Raising a lower bound with batches of operators: two C–N π bonds and one lone pair of the cyanomethyl anion with its C2–C3 bond stretched to 2.95 Å

The cyanomethyl anion (C₂H₂N⁻, SMILES N#C[CH2-], with its heavy atoms numbered from the left), with its C2–C3 bond stretched from 1.35 to 2.95 Å. Its heavy atoms lie in the xy plane. Bond lengths in Å: N–C2 1.18. We keep 6 electrons in 5 atom-centred combinations of RHF/cc-pVDZ orbitals, and freeze the other 16. They are 1 = sp(C2), 2 = pz(N), 3 = pz(C2), 4 = p(N), 5 = p(C2).

Let a_p and b_p remove an up and a down electron from orbital p, and E_pq = a_p†a_q + b_p†b_q. Then H = Σ h_pq E_pq + ½ Σ (pq|rs) (E_pq E_rs − δ_qr E_ps) is defined by these rounded integrals, with h_pq = h_qp and (pq|rs) = (qp|rs) = (rs|pq). Any others are set to zero. That can drop small repulsion integrals, apart from their mean field, which we add to h. With that and the rounding, this H is only a model of the active space. Energies are in millihartree.
h11 = −2255, h22 = −2177, h33 = −2201, h44 = −2176, h55 = −2201, h14 = 1, h15 = −3, h23 = −147, h45 = −147
(11|11) = 605, (11|22) = 299, (11|33) = 533, (11|44) = 299, (11|55) = 533, (22|22) = 722, (22|33) = 375, (22|44) = 648, (22|55) = 364, (33|33) = 612, (33|44) = 364, (33|55) = 549, (44|44) = 721, (44|55) = 375, (55|55) = 613
(12|12) = 3, (13|13) = 82, (14|14) = 3, (15|15) = 82, (23|23) = 8, (24|24) = 37, (35|35) = 32, (45|45) = 8
(11|23) = −20, (11|45) = −20, (22|23) = −15, (22|45) = −14, (33|15) = 2, (33|23) = −11, (33|45) = −11, (44|23) = −14, (44|45) = −15, (55|15) = 5, (55|23) = −11, (55|45) = −11
(12|13) = −10, (14|15) = −10, (23|45) = 6, (24|35) = 5

E₀ is the lowest energy of this finite-basis H for N↑ = 3 up and N↓ = 3 down electrons. Write u_p = a_p†a_p and d_p = b_p†b_p for the occupations. ⟨H⟩ is linear in the moments, the expectation values of normal-ordered products, which make up the reduced density matrices (RDMs). As H is real, we can take the state to be real, so that a product and its adjoint have the same moment. We also average every state over exchanging up and down, so that ⟨d1⟩ = ⟨u1⟩ and so on. Minimizing ⟨H⟩ over all values of the moments that meet a chosen set of necessary conditions is a semidefinite program, and gives a lower bound (the variational 2-RDM method, or bootstrap).

The N-representability conditions that we impose are:
- Sum rules: ⟨(N↑ − 3)X⟩ = ⟨(N↓ − 3)X⟩ = 0, where X is 1, a_p†a_q or b_p†b_q.
- Box bounds: a product of occupations has a moment between 0 and 1, and any other moment is within ±0.5.
- ⟨A†A⟩ ≥ 0 for each single operator A that is a product of one or two creators or annihilators.
- The square O†O has ⟨O†O⟩ ≥ 0 for every real combination O of the operators in a chosen basis, so that their moment matrix ⟨A†B⟩ is positive semidefinite. It has a block for each way of changing N↑ and N↓, up to exchanging them: a†a (with b†b and 1), a†b, aa, ba, a†a†, a†b†, a and a†. Complete blocks give the P (pair), Q (hole pair) and G (particle–hole) conditions.

This H is small enough to diagonalize, so we do that first. To make a trial state, we take the main kets of the exact lowest state, and optimize and round their amplitudes. This trial state, which we don't normalize, gives an upper bound. In its kets, pq creates the singlet pair a_p†b_q† + a_q†b_p†, and pp creates a_p†b_p†.
ψ = 20|11 22 45⟩ + 20|11 23 44⟩ + 20|11 23 45⟩ + 16|11 22 55⟩ + 16|11 33 44⟩ + 14|11 22 44⟩ + 10|11 23 55⟩ + 10|11 33 45⟩ + 4|11 33 55⟩ + 2|11 24 35⟩ − 2|22 33 45⟩ − 2|22 33 55⟩ − 2|23 44 55⟩ − 2|33 44 55⟩ − |22 33 44⟩ − |22 44 55⟩
Its energy is U ≈ −7512.236, and its correlation energy, counted from the determinant of its most occupied natural orbitals, is 73. The orbitals hold 1.99, 1.19, 0.82, 1.19 and 0.82 electrons, each rounded separately. By the gap we mean U minus the lower bound, and by a gain or loss a rise or fall of the lower bound. We also solve with complete blocks beforehand, and use that bound and E₀ to judge our progress and decide when to stop.

We start with these operators in the basis:
Complete blocks: aa, ba
The bound is then −8079.

For a large molecule, one solve for each operator is too slow, so here we add batches of up to 7. A candidate is an operator or small group that would give its block a negative eigenvalue at the minimizer, and its square is that of the lowest eigenvector. In each round we shortlist up to 80 candidates, by cheap estimates that use ψ. Choices are made before rounding, and ties or very near ties are broken arbitrarily. Gains, losses and computed bounds follow from the rounded gaps, so a very small gain or loss shows as zero. Moments, matrix entries, weights and other diagnostics are each rounded from unrounded values, so they can disagree in the last digits, or show as zero when small. Numbers are computed in floating point unless they are called proved. Proved bounds are rounded outwards, and the windows between them come from the printed numbers, as do percentages. By the minimizer we mean the optimal moments, taken near their analytic centre if they aren't unique.

If a square averages to −v at the minimizer, forcing it up to zero should raise the bound by about kv²/2, where k is its stiffness. A new operator often gains more than that, since it allows other squares too. One extra solve gives the stiffness of every square: 1/k = gᵀ(∇²Φ)⁻¹g, where g is the gradient of that average with respect to the independent moments, and Φ = −μ Σ log det is the interior-point solver's barrier, summed over the blocks and scalar inequalities, at the central path's point with μ = gap/200.

Candidates can overlap, if they push the minimizer the same way. With C_ij = g_iᵀ(∇²Φ)⁻¹g_j, the overlap of two is C_ij/√(C_ii C_jj), and a batch's joint estimate is the maximum of w·v − wᵀCw/2 over weights w ≥ 0. We fill batches in several ways: by violation per operator, by estimate per operator, by whatever adds most to the joint estimate per operator, and by estimate within each of the two most promising blocks, if that gives a full batch that is new. We then solve again for each batch and keep the best. The gains of single candidates and pairs are shown only for comparison, and the pairs are mostly those with the lowest and highest overlaps.

The dual solution is a certificate: it writes ⟨H⟩ as the bound plus nonnegative terms, such as weighted squares. A term's slack is its value in ψ, so the slacks add up to the gap and show where the bound, or ψ, falls short. In a tight certificate, an operator's square can therefore have a large weight only if the operator nearly annihilates ψ. A certificate's split into squares isn't unique, so squares that we quote in different places can come from different splits.

Round 1. The gap is 567.
The candidates in any of the batches:
add | lowest eigenvector of the enlarged matrix | eigenvalue −v | eigenvector's square in ψ | k | kv²/2 | gain
a1†a2, a5†a2, b1†b2, b5†b2 | 0.5 a5†a2 + 0.5 b5†b2 − 0.5 a1†a2 − 0.5 b1†b2 | −1.2 | 0.18 | 60 | 43 | 22
a1†a4, b1†b4 | 0.7 a1†a4 + 0.7 b1†b4 | −0.41 | 0.004 | 120 | 10 | 9
a2†a4†, a3†a4† | 0.9 a2†a4† + 0.5 a3†a4† | −0.14 | 0.018 | 8700 | 85 | 52
a2†a4†, a3†a5† | 0.8 a2†a4† − 0.6 a3†a5† | −0.084 | 0.039 | 13000 | 46 | 36
a1†b3†, a3†b1† | 0.7 a1†b3† + 0.7 a3†b1† | −0.37 | 0.001 | 1500 | 103 | 42
a1†b5†, a5†b1† | 0.7 a1†b5† + 0.7 a5†b1† | −0.37 | 0.001 | 1500 | 103 | 39
Some pairs of them:
one | other | overlap | gain from both
a1†a4, b1†b4 | a1†b5†, a5†b1† | 0.30 | 39
a2†a4†, a3†a4† | a1†b3†, a3†b1† | 0.17 | 91
a2†a4†, a3†a5† | a1†b3†, a3†b1† | −0.24 | 81
a1†b3†, a3†b1† | a1†b5†, a5†b1† | −0.20 | 84
The batches:
filled by | candidates | sum of estimates | joint estimate | gain
most violated | a1†a2, a5†a2, b1†b2, b5†b2; a1†a4, b1†b4 | 53 | 55 | 32
highest estimates | a1†b3†, a3†b1†; a1†b5†, a5†b1†; a2†a4†, a3†a4† | 291 | 337 | 137
best joint estimate | a1†b3†, a3†b1†; a1†b5†, a5†b1†; a2†a4†, a3†a5† | 252 | 460 | 128
We keep a2†a4†, a3†a4†, a1†b3†, a1†b5†, a3†b1† and a5†b1†. The operator a3†a4† + 1.2 a2†a4† puts an electron into the bonding combination of pz(C2) and pz(N), φ3 + 1.2φ2 (where φ_p is orbital p), which already holds 0.97 up electrons. So its square averages to only 0.023 in ψ, against 0.26 for a3†a4† alone. The new certificate has a3†a4† in the square of a2†a4† + 0.45 a3†a4†, with weight 444, and its cross terms with a3†a4† supply −395 of the coefficient −588 of ⟨a2†a3⟩ in ⟨H⟩.

Round 2. The gap is 430.
Slack in each block or other part of the certificate, leaving out any that rounds to zero: box bounds 32, single operators 108, aa 67, ba 208, a†a† 14, a†b† 1.
Terms with most slack, taking at most one from each block: the square of b5a5 + b3a3 + 0.82 b1a1 + 0.54 b2a2 + … with weight 76 has 72; the square of a4a2 − 0.4 a4a3 − 0.2 a5a2 + … with weight 523 has 51; the square of a2†b4† with weight 354 has 46.
The candidates in any of the batches:
add | eigenvector | −v | in ψ | k | kv²/2 | gain
a3†a4, b3†b4 | 0.7 a3†a4 + 0.7 b3†b4 | −0.45 | 0.35 | 140 | 14 | 10
a2†b3, a4†b5 | 0.7 a2†b3 − 0.7 a4†b5 | −0.32 | 0.13 | 310 | 16 | 15
a2†b3, a4†b5, a5†b5 | 0.7 a2†b3 − 0.6 a4†b5 − 0.4 a5†b5 | −0.51 | 0.065 | 250 | 33 | 21
a2†b5, a4†b3 | 0.7 a4†b3 − 0.7 a2†b5 | −0.33 | 0.13 | 280 | 15 | 8
a3†b2, a5†b4 | 0.7 a3†b2 − 0.7 a5†b4 | −0.35 | 0.31 | 290 | 18 | 15
a4†b3, a5†b3 | 0.8 a4†b3 + 0.6 a5†b3 | −0.23 | 0.007 | 760 | 20 | 10
a1†a3† | 0.7 a1†a3† − 0.6 a2†a4† − 0.4 a3†a4† | −0.23 | 0.007 | 230 | 6 | 1
a2†a5† | 0.8 a2†a5† − 0.5 a3†a4† + 0.4 a2†a4† | −0.13 | 0.003 | 3500 | 30 | 23
a3†a5† | 0.7 a3†a5† − 0.7 a2†a4† + … | −0.11 | 0.065 | 8100 | 49 | 21
a1†b1† | 0.7 a1†b1† − 0.5 a1†b5† − 0.5 a5†b1† | −0.69 | 0.004 | 59 | 14 | 3
a2†b5† | 0.6 a1†b3† − 0.6 a3†b1† − 0.5 a2†b5† | −0.25 | 0.076 | 120 | 4 | 1
a3†b4† | 0.7 a1†b3† − 0.6 a3†b1† − 0.5 a3†b4† | −0.17 | 0.063 | 160 | 2 | 1
a5†b2† | 0.6 a3†b1† − 0.6 a1†b3† − 0.5 a5†b2† | −0.25 | 0.076 | 120 | 4 | 1
Some pairs of them:
one | other | overlap | gain from both
a2†b3, a4†b5 | a3†b2, a5†b4 | 0.97 | 23
a2†b3, a4†b5 | a4†b3, a5†b3 | −0.13 | 27
a2†b3, a4†b5 | a2†a5† | −0.04 | 37
a2†b5† | a5†b2† | 1.00 | 1
The batches:
filled by | candidates | sum of estimates | joint estimate | gain
most violated | a1†b1†; a2†b5†; a5†b2†; a1†a3†; a3†a4, b3†b4; a3†b4† | 44 | 32 | 18
highest estimates | a3†a5†; a2†a5†; a1†b1†; a2†b3, a4†b5, a5†b5; a1†a3† | 132 | 103 | 71
best joint estimate | a3†a5†; a1†b1†; a2†a5†; a2†b3, a4†b5; a2†b5, a4†b3 | 124 | 113 | 79
block a†b only | a2†b3, a4†b5, a5†b5; a4†b3, a5†b3; a3†b2, a5†b4 | 71 | 59 | 52
We keep a2†b3, a2†b5, a4†b3, a4†b5, a2†a5†, a3†a5† and a1†b1†.

Round 3. The gap is 351.
The candidates in any of the batches:
add | eigenvector | −v | in ψ | k | kv²/2 | gain
a2†b1 | 0.6 a2†b5 + 0.6 a2†b1 + 0.5 a4†b3 | −0.27 | 0.22 | 97 | 4 | 0
a2†b4 | 0.9 a2†b5 − 0.4 a2†b4 + 0.1 a4†b3 | −0.10 | 0.024 | 2000 | 10 | 9
a4†b2 | 0.9 a4†b3 − 0.4 a4†b2 + 0.1 a2†b5 | −0.10 | 0.025 | 2000 | 10 | 10
a5†b2 | 0.7 a5†b2 + 0.7 a4†b3 + 0.2 a2†b5 | −0.084 | 0.055 | 1400 | 5 | 5
a5†b4 | 0.7 a4†b5 − 0.6 a2†b3 + 0.5 a5†b4 | −0.051 | 0.062 | 1100 | 1 | 2
a1†a3† | 0.7 a1†a3† − 0.7 a3†a5† − 0.2 a3†a4† + 0.1 a2†a4† + … | −0.26 | 0.048 | 140 | 5 | 2
a2†b3† | 0.7 a1†b1† + 0.6 a2†b3† − 0.4 a5†b1† − 0.2 a1†b5† | −0.30 | 0.12 | 100 | 5 | 2
a3†b2† | 0.7 a1†b1† + 0.6 a3†b2† − 0.4 a1†b5† − 0.2 a5†b1† | −0.30 | 0.12 | 100 | 5 | 2
a3†b3† | 0.8 a1†b1† + 0.7 a3†b3† − 0.07 a1†b5† − 0.07 a5†b1† | −0.29 | 0.10 | 810 | 34 | 12
a4†b4† | 0.7 a4†b4† + 0.4 a1†b1† + 0.4 a1†b5† + 0.4 a5†b1† | −0.19 | 0.049 | 250 | 5 | 1
a4†b4†, a4†b5† | 0.5 a4†b5† + 0.5 a4†b4† + 0.5 a1†b1† + 0.4 a1†b5† + … | −0.53 | 0.025 | 85 | 12 | 19
a4†b5† | 0.6 a1†b1† + 0.6 a4†b5† + 0.4 a1†b5† + 0.3 a5†b1† | −0.35 | 0.12 | 120 | 7 | 2
a5†b4† | 0.6 a1†b1† + 0.6 a5†b4† + 0.4 a5†b1† + 0.3 a1†b5† | −0.35 | 0.12 | 120 | 7 | 2
a5†b5† | 0.7 a5†b5† + 0.6 a1†b1† + 0.3 a1†b5† + 0.3 a5†b1† | −0.36 | 0.11 | 210 | 14 | 12
Some pairs of them:
one | other | overlap | gain from both
a5†b4 | a4†b4†, a4†b5† | 0.26 | 21
a2†b3† | a3†b2† | 1.00 | 3
a3†b3† | a5†b5† | −0.25 | 28
a4†b5† | a5†b4† | 1.00 | 3
The batches:
filled by | candidates | sum of estimates | joint estimate | gain
most violated | a5†b5†; a4†b5†; a5†b4†; a2†b3†; a3†b2†; a3†b3†; a2†b1 | 76 | 63 | 56
highest estimates | a3†b3†; a5†b5†; a2†b4; a4†b2; a4†b5†; a5†b4†; a5†b2 | 87 | 78 | 55
best joint estimate | a3†b3†; a5†b5†; a4†b2; a5†b4; a1†a3†; a4†b4†, a4†b5† | 76 | 88 | 76
block a†b† only | a3†b3†; a5†b5†; a4†b5†; a5†b4†; a4†b4†; a2†b3†; a3†b2† | 77 | 65 | 78
We keep a2†b3†, a3†b2†, a3†b3†, a4†b4†, a4†b5†, a5†b4† and a5†b5†.

Round 4. The gap is 273.2.
Terms with most slack: the square of a2†b4† with weight 358 has 46; the square of b4a2 + b2a4 + 0.39 b5a3 + 0.39 b3a5 + … with weight 90 has 32.
The candidates in any of the batches:
add | eigenvector | −v | in ψ | k | kv²/2 | gain
a1†b4 | 0.7 a1†b4 + 0.7 a2†b3 − 0.05 a4†b5 | −0.16 | 0.060 | 290 | 3.7 | 0.3
a1†b5 | 0.7 a2†b3 + 0.7 a1†b5 − 0.1 a4†b5 | −0.36 | 0.066 | 66 | 4.3 | 0.6
a2†b2 | 0.9 a2†b3 − 0.4 a2†b2 + 0.07 a4†b5 | −0.085 | 0.012 | 2900 | 10 | 13.6
a2†b4 | 0.9 a2†b5 − 0.4 a2†b4 − 0.08 a4†b3 | −0.045 | 0.023 | 2600 | 2.6 | 7.4
a3†b2 | 0.7 a2†b3 + 0.7 a3†b2 − 0.4 a4†b5 | −0.074 | 0.053 | 1800 | 4.9 | 6.3
a3†b3 | 0.9 a2†b3 + 0.4 a3†b3 − 0.2 a4†b5 | −0.10 | 0.021 | 2300 | 12 | 21.3
a4†b1 | 0.8 a2†b3 + 0.5 a4†b1 + … | −0.25 | 0.20 | 66 | 2.1 | 0.3
a4†b2 | 0.9 a4†b3 − 0.5 a4†b2 + 0.2 a2†b5 | −0.016 | 0.016 | 2700 | 0.3 | 0.5
a4†b4 | 0.9 a4†b5 − 0.3 a4†b4 + 0.05 a2†b3 | −0.043 | 0.023 | 3200 | 3.0 | 3.4
a5†b4 | 0.8 a4†b5 + 0.5 a5†b4 − 0.4 a2†b3 | −0.054 | 0.037 | 3600 | 5.2 | 5.2
a5†b5 | 0.9 a4†b5 + 0.3 a5†b5 − 0.3 a2†b3 | −0.053 | 0.038 | 2800 | 3.9 | 5.1
a1†a3† | 0.7 a1†a3† − 0.5 a3†a5† − 0.4 a2†a5† − 0.2 a2†a4† + … | −0.25 | 0.018 | 100 | 3.1 | 1.3
a1†b2† | 0.6 a3†b1† − 0.6 a1†b2† + 0.5 a1†b3† | −0.081 | 0.0023 | 740 | 2.4 | 11.3
a2†b2† | 0.8 a2†b2† + 0.3 a4†b4† + 0.2 a5†b5† − 0.2 a1†b1† + … | −0.16 | 0.010 | 420 | 5.4 | 22.7
a2†b4† | 0.7 a2†b4† − 0.7 a1†b3† + 0.2 a3†b1† | −0.19 | 0.065 | 260 | 4.7 | 0.4
a2†b5† | 0.8 a1†b3† − 0.5 a2†b5† − 0.1 a3†b1† | −0.24 | 0.075 | 79 | 2.3 | 0.4
a3†b4† | 0.8 a1†b3† − 0.5 a3†b4† + 0.03 a3†b1† | −0.26 | 0.083 | 78 | 2.6 | 0.3
a3†b4†, a3†b5† | 0.7 a1†b3† − 0.5 a3†b4† − 0.5 a3†b5† | −0.40 | 0.008 | 68 | 5.4 | 7.8
a4†b2† | 0.7 a4†b2† − 0.7 a3†b1† + 0.2 a1†b3† | −0.19 | 0.065 | 260 | 4.7 | 0.4
a4†b3† | 0.8 a3†b1† − 0.5 a4†b3† + 0.03 a1†b3† | −0.26 | 0.083 | 78 | 2.6 | 0.3
a5†b2† | 0.8 a3†b1† − 0.5 a5†b2† − 0.1 a1†b3† | −0.24 | 0.075 | 79 | 2.3 | 0.4
Some pairs of them:
one | other | overlap | gain from both
a3†b2 | a2†b2† | −0.41 | 31.2
a5†b5 | a5†b2† | 0.02 | 5.2
a2†b4† | a4†b2† | 1.00 | 1.8
a3†b4† | a4†b3† | 1.00 | 0.3
The batches:
filled by | candidates | sum of estimates | joint estimate | gain
most violated | a1†b5; a3†b4†; a4†b3†; a1†a3†; a4†b1; a2†b5†; a5†b2† | 19.3 | 8.0 | 3.2
highest estimates | a3†b3; a2†b2; a2†b2†; a5†b4; a3†b2; a2†b4†; a4†b2† | 46.9 | 28 | 34.0
best joint estimate | a3†b3; a2†b2; a2†b4; a4†b2; a4†b4; a2†b4†; a1†b2† | 35.0 | 50 | 59.2
block a†b only | a3†b3; a2†b2; a5†b4; a3†b2; a1†b5; a5†b5; a1†b4 | 44.0 | 22 | 27.3
block a†b† only | a2†b2†; a2†b4†; a4†b2†; a3†b4†, a3†b5†; a4†b3†; a1†b2† | 25.2 | 14 | 80.2
We keep a1†b2†, a2†b2†, a2†b4†, a3†b4†, a3†b5†, a4†b2† and a4†b3†. The operator a3†b5† + 1.2 a3†b4† puts an electron into the bonding combination of p(C2) and p(N), φ5 + 1.2φ4, which already holds 0.97 down electrons. So its square averages to only 0.039 in ψ, against 0.31 for a3†b5† alone. The new certificate has a3†b5† in the square of a3†b5† + 0.45 a3†b4† − 0.42 a2†b4† + 0.12 a4†b2† + …, with weight 175, and its cross terms with a3†b5† supply −157 of the coefficient −588 of ⟨a4†a5⟩ in ⟨H⟩.

Round 5. The gap is 193.0.
Slack by part: single operators 1, a†b 3, aa 33, ba 58, a†a† 34, a†b† 64.
The off-diagonal moments that lower the minimizer's energy most, relative to ψ, are ⟨a1†b4†b1a5⟩ = 0.25 (0.00 in ψ; coefficient −40 in ⟨H⟩, counting every term with this moment).
The candidates in any of the batches:
add | eigenvector | −v | in ψ | k | kv²/2 | gain
a1†a4, b1†b4 | 0.7 a1†a4 − 0.7 b1†b4 | −0.47 | 0.004 | 66 | 7.3 | 3.7
u3, u4, d3, d4 | 0.5 u3 + 0.5 d3 − 0.5 u4 − 0.5 d4 | −0.21 | 0.15 | 1500 | 33 | 38.6
a1†b1 | 0.7 a1†b1 + 0.7 a4†b5 − 0.1 a2†b3 | −0.23 | 0.056 | 240 | 6.3 | 3.7
a5†b4 | 0.8 a4†b5 − 0.5 a2†b3 + 0.4 a5†b4 | −0.028 | 0.054 | 1500 | 0.6 | 0.8
a1†a2† | 0.7 a1†a2† + 0.6 a2†a4† + 0.3 a2†a5† + 0.1 a3†a4† + … | −0.15 | 0.010 | 93 | 1.0 | 0.5
a1†a3† | 0.7 a1†a3† − 0.4 a2†a4† − 0.4 a3†a5† − 0.3 a2†a5† + … | −0.24 | 0.011 | 61 | 1.8 | 0.5
a1†b4† | 0.7 a1†b4† − 0.7 a5†b1† + 0.1 a5†b5† − 0.1 a4†b4† + … | −0.26 | 0.003 | 260 | 8.8 | 8.5
a1†b4†, a4†b1† | 0.7 a1†b4† − 0.7 a4†b1† + 0.3 a1†b5† − 0.3 a5†b1† + … | −0.56 | 0.001 | 42 | 6.6 | 9.7
a2†b1† | 0.7 a2†b1† + 0.7 a1†b2† + 0.2 a3†b5† + 0.1 a3†b4† + … | −0.22 | 0.005 | 85 | 2.1 | 1.6
a4†b1† | 0.7 a4†b1† − 0.7 a1†b5† + 0.1 a5†b5† − 0.1 a4†b4† + … | −0.26 | 0.003 | 260 | 8.8 | 8.5
Some pairs of them:
one | other | overlap | gain from both
a1†a4, b1†b4 | a1†b4†, a4†b1† | 0.96 | 9.7
u3, u4, d3, d4 | a5†b4 | −0.10 | 46.7
a1†a2† | a1†b4† | −0.03 | 9.0
a1†b4† | a4†b1† | 1.00 | 9.7
The batches:
filled by | candidates | sum of estimates | joint estimate | gain
most violated | a1†b4†, a4†b1†; a1†a3†; a1†a4, b1†b4; a1†b1; a2†b1† | 24.1 | 11 | 11.6
highest estimates | a1†b4†; a4†b1†; u3, u4, d3, d4; a1†b1 | 56.9 | 41 | 44.5
best joint estimate | a1†b4†; u3, u4, d3, d4; a5†b4; a1†a2† | 43.4 | 44 | 53.2
We keep u3, u4, d3, d4, a5†b4, a1†a2† and a1†b4†.

Round 6. The gap is 139.8.
Slack by part: single operators 1, a†a 52, a†b 6, aa 14, ba 20, a†a† 14, a†b† 33.
Terms with most slack: the square of u3 + d3 − 0.82 u4 − 0.82 d4 with weight 108 has 52; the square of a4a2 − 0.5 a4a3 − 0.4 a5a2 + 0.08 a5a3 + … with weight 282 has 13.
Off the diagonal, the energy is lowered most by ⟨a1†b1†b3a3⟩ = −0.057 (−0.030 in ψ; coefficient 164 in ⟨H⟩).
The candidates in any of the batches:
add | eigenvector | −v | in ψ | k | kv²/2 | gain
u1 | 0.5 u4 + 0.5 d4 − 0.4 u3 − 0.3 u1 + … | −0.020 | 0.13 | 17000 | 3.4 | 4.4
u2, a2†a3 | 0.5 a2†a3 + 0.5 d3 − 0.4 u2 + 0.4 u3 + … | −0.13 | 0.047 | 7500 | 63 | 52.8
a2†a3 | 0.5 u3 − 0.5 d4 − 0.5 u4 + 0.4 a2†a3 + … | −0.078 | 0.059 | 11000 | 33 | 28.2
a4†a5 | 0.6 u4 − 0.5 a4†a5 + 0.4 d4 − 0.4 d3 + … | −0.074 | 0.046 | 15000 | 41 | 28.0
a5†a4 | 0.6 d3 + 0.6 u3 − 0.5 u4 − 0.1 a5†a4 + … | −0.0078 | 0.12 | 31000 | 0.9 | 2.3
u5 | 0.6 d4 − 0.5 u3 − 0.5 d3 − 0.3 u5 + … | −0.021 | 0.16 | 9500 | 2.1 | 4.2
d1 | 0.5 u4 + 0.5 d4 − 0.4 u3 − 0.3 d1 + … | −0.020 | 0.13 | 17000 | 3.4 | 4.4
b2†b3 | 0.5 d3 − 0.5 u4 − 0.5 d4 + 0.4 b2†b3 + … | −0.078 | 0.059 | 11000 | 33 | 28.2
b4†b5 | 0.6 d4 − 0.5 b4†b5 + 0.4 u4 − 0.4 u3 + … | −0.074 | 0.046 | 15000 | 41 | 28.0
a2†b4 | 0.9 a2†b5 − 0.4 a2†b4 + 0.1 a4†b3 | −0.0047 | 0.020 | 2400 | <0.1 | 0.0
a4†b4 | 0.7 a4†b4 + 0.6 a5†b4 − 0.4 a4†b5 + … | −0.0032 | 0.018 | 8800 | <0.1 | 0.0
a2†b1† | 0.7 a2†b1† + 0.7 a1†b2† + 0.09 a3†b5† + 0.06 a3†b4† + … | −0.13 | 0.002 | 96 | 0.8 | 0.8
a2†b5† | 0.6 a2†b5† + 0.5 a3†b1† − 0.3 a1†b3† + 0.3 a3†b5† + … | −0.068 | 0.0043 | 190 | 0.4 | 1.5
a4†b1† | 0.7 a1†b4† + 0.7 a4†b1† − 0.1 a4†b4† + 0.1 a5†b5† + … | −0.078 | 0.0028 | 140 | 0.4 | 0.6
a5†b3† | 0.6 a5†b3† + 0.5 a3†b5† + 0.4 a4†b3† + 0.4 a1†b2† + … | −0.033 | 0.019 | 1300 | 0.7 | 1.3
Some pairs of them:
one | other | overlap | gain from both
u1 | u2, a2†a3 | 0.31 | 60.9
u1 | d1 | 1.00 | 4.4
a2†a3 | b2†b3 | 1.00 | 32.8
a2†b4 | a4†b4 | −0.47 | 0.4
The batches:
filled by | candidates | sum of estimates | joint estimate | gain
most violated | a2†b1†; a2†a3; b2†b3; a4†b1†; a4†a5; b4†b5; a2†b5† | 149.6 | 48 | 46.4
highest estimates | a4†a5; b4†b5; a2†a3; b2†b3; u1; d1; u5 | 156.9 | 47 | 45.5
best joint estimate | a4†a5; u2, a2†a3; a5†a4; a5†b3†; a2†b4; a4†b4 | 105.6 | 120 | 68.4
We keep u2, a2†a3, a4†a5, a5†a4, a2†b4, a4†b4 and a5†b3†. The operator u2 − 1.2 a2†a3 takes an electron from the antibonding combination of pz(N) and pz(C2), φ2 − 1.2φ3, which holds only 0.03 up electrons. So its square averages to only 0.067 in ψ, against 0.59 for u2 alone. The new certificate has u2 in the square of u4 − 0.77 u3 − 0.75 a2†a3 + 0.56 u2 + …, with weight 160, and its cross terms with u2 supply −134 of the coefficient −588 of ⟨a2†a3⟩ in ⟨H⟩.

Round 7. The gap is 71.4.
Slack by part: single operators 1, a†a 21, a†b 6, aa 3, ba 5, a†a† 11, a†b† 24.
Terms with most slack: the square of u4 − 0.77 u3 − 0.75 a2†a3 − 0.75 d3 + … with weight 160 has 21; the square of a2†a4† + 0.35 a3†a4† + 0.09 a2†a5† − 0.03 a3†a5† + … with weight 391 has 11; the square of a5†b5† + 0.92 a1†b1† − 0.46 a4†b4† + 0.22 a3†b3† + … with weight 145 has 7.
Off the diagonal, the energy is lowered most by ⟨a1†b1†b3a3⟩ = −0.056 (−0.030 in ψ; coefficient 164 in ⟨H⟩), ⟨a1†b1†b5a5⟩ = −0.046 (−0.030 in ψ; coefficient 164 in ⟨H⟩) and ⟨a2†b5†b4a3⟩ = 0.17 (0.27 in ψ; coefficient 24 in ⟨H⟩).
The candidates in any of the batches:
add | eigenvector | −v | in ψ | k | kv²/2 | gain
1 | 0.5 u4 + 0.4 u2 + 0.3 d4 − 0.5 + … | −0.050 | 0.026 | 32000 | 40 | 40.5
u1 | 0.5 u4 − 0.5 u1 + 0.4 u2 + 0.4 d4 + … | −0.055 | 0.035 | 8700 | 13 | 16.5
u5 | 0.6 u5 − 0.4 d4 − 0.4 u2 + 0.4 d3 + … | −0.11 | 0.041 | 5500 | 33 | 38.0
u5, d2, b2†b3 | 0.5 u5 + 0.4 b2†b3 − 0.3 d4 + 0.3 a4†a5 + … | −0.20 | 0.029 | 1800 | 36 | 47.8
d1 | 0.6 u4 − 0.5 d1 + 0.4 u2 + 0.3 d4 + … | −0.057 | 0.030 | 7700 | 13 | 19.9
d2 | 0.6 u3 + 0.5 a2†a3 − 0.4 d2 − 0.3 d3 + … | −0.040 | 0.014 | 10000 | 8.0 | 12.9
b2†b3 | 0.5 b2†b3 − 0.5 a2†a3 + 0.4 d3 + 0.4 a4†a5 + … | −0.10 | 0.017 | 2000 | 10 | 13.1
b3†b2 | 0.6 d3 − 0.5 u4 + 0.3 a4†a5 − 0.2 b3†b2 + … | −0.010 | 0.030 | 29000 | 1.5 | 2.5
b5†b4 | 0.5 d4 − 0.4 a5†a4 + 0.4 b5†b4 − 0.4 d3 + … | −0.0066 | 0.035 | 12000 | 0.3 | 1.2
d5 | 0.5 u4 − 0.5 d5 + 0.5 u2 − 0.4 a2†a3 + … | −0.11 | 0.046 | 3700 | 22 | 40.7
a1†b1 | 0.7 a1†b1 − 0.6 a4†b4 − 0.3 a5†b4 + 0.3 a4†b5 + … | −0.12 | 0.003 | 160 | 1.2 | 1.1
a1†b5 | 0.7 a4†b5 − 0.6 a4†b4 − 0.3 a5†b4 − 0.05 a1†b5 + … | −0.00011 | 0.010 | 73000 | <0.1 | 0.0
a3†b2 | 0.7 a4†b5 − 0.5 a2†b3 − 0.4 a3†b2 + 0.3 a5†b4 + … | −0.014 | 0.024 | 2000 | 0.2 | 0.5
a3†b3 | 0.8 a2†b3 + 0.5 a3†b3 − 0.3 a4†b5 + 0.1 a4†b4 + … | −0.055 | 0.0078 | 4100 | 6.2 | 7.9
a3†b4 | 0.9 a2†b5 − 0.4 a2†b4 + 0.09 a3†b4 + 0.03 a4†b3 | −0.0010 | 0.016 | 50000 | <0.1 | 0.1
a4†b1 | 0.8 a4†b5 − 0.6 a4†b4 − 0.3 a5†b4 + 0.06 a4†b1 + … | −0.0013 | 0.012 | 30000 | <0.1 | 0.0
a5†b1 | 0.7 a4†b5 − 0.6 a4†b4 − 0.3 a5†b4 − 0.04 a5†b1 + … | −0.00091 | 0.011 | 50000 | <0.1 | 0.0
a5†b5 | 0.8 a4†b5 + 0.5 a5†b5 + 0.2 a4†b4 − 0.2 a2†b3 + … | −0.010 | 0.018 | 6100 | 0.3 | 1.1
a2†b5† | 0.5 a3†b5† + 0.5 a2†b5† + 0.3 a3†b1† + 0.3 a1†b2† + … | −0.11 | 0.007 | 160 | 1.0 | 6.4
a4†b1† | 0.7 a1†b4† + 0.7 a4†b1† − 0.03 a4†b5† − 0.03 a5†b4† + … | −0.14 | 0.004 | 100 | 1.0 | 0.7
a5†b2† | 0.6 a5†b3† + 0.5 a5†b2† + 0.4 a1†b3† + 0.3 a4†b2† + … | −0.10 | 0.007 | 470 | 2.4 | 6.4
Some pairs of them:
one | other | overlap | gain from both
u1 | b3†b2 | −0.20 | 23.3
u5, d2, b2†b3 | d5 | 0.90 | 48.6
d1 | b3†b2 | −0.39 | 23.2
a1†b1 | a4†b1† | 0.99 | 1.3
The batches:
filled by | candidates | sum of estimates | joint estimate | gain
most violated | a4†b1†; a1†b1; d5; a2†b5†; u5; b2†b3; a5†b2† | 70.6 | 35 | 50.1
highest estimates | 1; u5; d5; u1; d1; b2†b3; d2 | 139.0 | 42 | 50.8
best joint estimate | 1; b3†b2; u5, d2, b2†b3; b5†b4; a1†b5 | 77.8 | 49 | 58.4
block a†b only | a3†b3; a1†b1; a5†b5; a3†b2; a4†b1; a3†b4; a5†b1 | 7.9 | 7.4 | 11.4
We keep the constant, u5, d2, b2†b3, b3†b2, b5†b4 and a1†b5. The operator d2 − 1.2 b2†b3 takes an electron from the antibonding combination of pz(N) and pz(C2), φ2 − 1.2φ3, which holds only 0.03 down electrons. So its square averages to only 0.067 in ψ, against 0.59 for d2 alone. The new certificate has d2 in the square of d2 + 0.93 u4 − 0.56 b2†b3 − 1.68 + …, with weight 190, and its cross terms with d2 supply −215 of the coefficient −588 of ⟨a2†a3⟩ in ⟨H⟩.

Round 8. The gap is 12.96.
Slack by part: single operators 0.7, a†a 3.1, a†b 0.4, aa 0.4, ba 3.1, a†a† 0.3, a†b† 5.0.
The candidates in any of the batches:
add | eigenvector | −v | in ψ | k | kv²/2 | gain
a1†a5 | 0.7 a1†a5 + 0.4 u3 − 0.3 u4 + 0.2 a2†a3 + … | −0.050 | 0.0088 | 350 | 0.44 | 0.42
a3†a2 | 0.4 d3 + 0.4 u3 − 0.3 u2 − 0.2 a3†a2 + … | −0.0017 | 0.0016 | 150000 | 0.22 | 0.64
b1†b5 | 0.7 b1†b5 + 0.5 d3 − 0.3 d4 + 0.2 b2†b3 + … | −0.047 | 0.0090 | 360 | 0.40 | 0.53
a1†b1 | 0.7 a1†b1 − 0.5 a4†b4 − 0.3 a5†b4 + 0.3 a4†b5 + … | −0.052 | 0.0028 | 750 | 1.0 | 0.44
a2†b2 | 0.5 a5†b4 + 0.5 a2†b3 + 0.5 a4†b4 − 0.4 a2†b2 + … | −0.037 | 0.0089 | 2300 | 1.6 | 1.35
a3†b2 | 0.6 a4†b5 − 0.6 a2†b3 − 0.4 a3†b2 − 0.2 a4†b4 + … | −0.025 | 0.021 | 2000 | 0.63 | 0.60
a3†b3 | 0.6 a2†b3 − 0.6 a4†b5 + 0.4 a3†b3 + 0.4 a4†b4 + … | −0.037 | 0.0066 | 3000 | 2.1 | 1.64
a3†b3, a5†b5 | 0.6 a2†b3 − 0.5 a4†b5 − 0.5 a5†b5 + 0.4 a3†b3 + … | −0.063 | 0.0046 | 1600 | 3.2 | 1.86
a3†b4 | 0.7 a2†b4 − 0.6 a2†b5 + 0.3 a3†b4 − 0.1 a4†b3 | −0.0014 | 0.0039 | 21000 | 0.02 | 0.03
a5†b1 | 0.7 a4†b5 − 0.6 a4†b4 + 0.3 a1†b5 − 0.05 a5†b1 + … | −0.0013 | 0.012 | 13000 | 0.01 | 0.03
a5†b5 | 0.7 a5†b5 + 0.6 a4†b5 − 0.4 a2†b3 − 0.2 a5†b4 + … | −0.019 | 0.025 | 2500 | 0.45 | 0.43
a2†b1† | 0.7 a1†b2† + 0.7 a2†b1† + … | −0.062 | 0.0021 | 430 | 0.83 | 0.36
a2†b5† | 0.6 a2†b5† + 0.5 a4†b3† + 0.4 a4†b2† + 0.3 a5†b3† + … | −0.089 | 0.0020 | 710 | 2.8 | 1.48
a4†b1† | 0.7 a1†b4† + 0.7 a4†b1† + 0.06 a5†b5† − 0.05 a3†b3† + … | −0.070 | 0.0035 | 460 | 1.1 | 0.43
a5†b2† | 0.6 a5†b2† + 0.5 a3†b4† + 0.4 a2†b4† + 0.3 a3†b5† + … | −0.088 | 0.0021 | 930 | 3.6 | 1.53
Some pairs of them:
one | other | overlap | gain from both
a1†a5 | b1†b5 | 0.99 | 0.56
b1†b5 | a2†b1† | −0.09 | 0.91
a1†b1 | a4†b1† | 0.98 | 0.45
a3†b2 | a4†b1† | −0.03 | 1.02
The batches:
filled by | candidates | sum of estimates | joint estimate | gain
most violated | a2†b5†; a5†b2†; a4†b1†; a2†b1†; a1†b1; a1†a5; b1†b5 | 10.17 | 6.1 | 2.89
highest estimates | a5†b2†; a2†b5†; a3†b3; a2†b2; a4†b1†; a1†b1; a2†b1† | 13.03 | 5.7 | 3.31
best joint estimate | a5†b2†; a4†b1†; a2†b1†; b1†b5; a3†a2; a3†b3, a5†b5 | 9.35 | 6.5 | 3.81
block a†b only | a3†b3; a2†b2; a1†b1; a3†b2; a5†b5; a3†b4; a5†b1 | 5.81 | 3.5 | 3.37
We keep a3†a2, b1†b5, a3†b3, a5†b5, a2†b1†, a4†b1† and a5†b2†. The operator a3†a2 − 1.2 u3 takes an electron from the antibonding combination of pz(N) and pz(C2), φ2 − 1.2φ3, which holds only 0.03 up electrons. So its square averages to only 0.069 in ψ, against 0.59 for a3†a2 alone. The new certificate has a3†a2 in the square of u2 − 0.76 a2†a3 − 0.52 u3 + 0.48 a3†a2 − 1.24 + …, with weight 117, and its cross terms with a3†a2 supply −201 of the coefficient −588 of ⟨a2†a3⟩ in ⟨H⟩.

With 55 operators added, the bound is −7521.39 and the gap is 9.15. We stop here to keep the program small.

To judge what completing one block would gain, we can add up kv²/2 over the negative eigenvectors that it would have at the last minimizer:
block | lowest eigenvalue | Σ kv²/2 | gain
a†a | −0.027 | 0.15 | 3.67
a†b | −0.0078 | 0.39 | 0.85
a†a† | −0.014 | 0.01 | 0.08
a†b† | −0.0045 | 0.04 | 0.04
Completing every block, which gives all of P, Q and G, would leave a gap of 4.14. Adding the T1 and T2 conditions as well, ⟨O†O + OO†⟩ ≥ 0 for every cubic O, would leave 1.462.

The sum-of-squares certificate for the conditions that we chose, rounded to rational numbers and verified in exact arithmetic, proves E₀ ≥ −7521.39. These are some of its main squares:
weight | operator | slack
285 | u4 + 0.76 u2 + 0.75 d2 − 1.47 + … | 1.7
132 | a3†b2† − 0.57 a2†b3† + 0.34 a2†b2† + 0.25 a3†b3† + … | 0.2
90 | a2†b3† + 0.78 a2†b2† + 0.57 a3†b3† + 0.08 a5†b5† + … | 0.3
82 | a2†b3 + 0.61 a3†b3 + 0.48 a5†b4 + 0.34 a4†b4 + … | 0.7
70 | a4†a5 + 0.94 u5 + 0.88 u2 − 0.84 d3 + … | 0.5
51 | a4†b5† − 0.7 a5†b4† + 0.3 a5†b5† − 0.2 a2†b2† + … | 0.2
To see why a3†b2† and a2†b3† go together, note that a3†b2†|11 23 45⟩ = a2†b3†|11 23 45⟩. So this ket of ψ is annihilated by a3†b2† − a2†b3†. Its square averages to 0.0019 in ψ, against 0.29 for a3†b2† alone.

With the trial state, we have proved −7521.39 ≤ E₀ ≤ −7512.23, a window of 9.16, or 13% of ψ's correlation energy. Our earlier diagonalization gave E₀ ≈ −7513.07, so the lower bound is off by 8.32 and the upper by 0.84.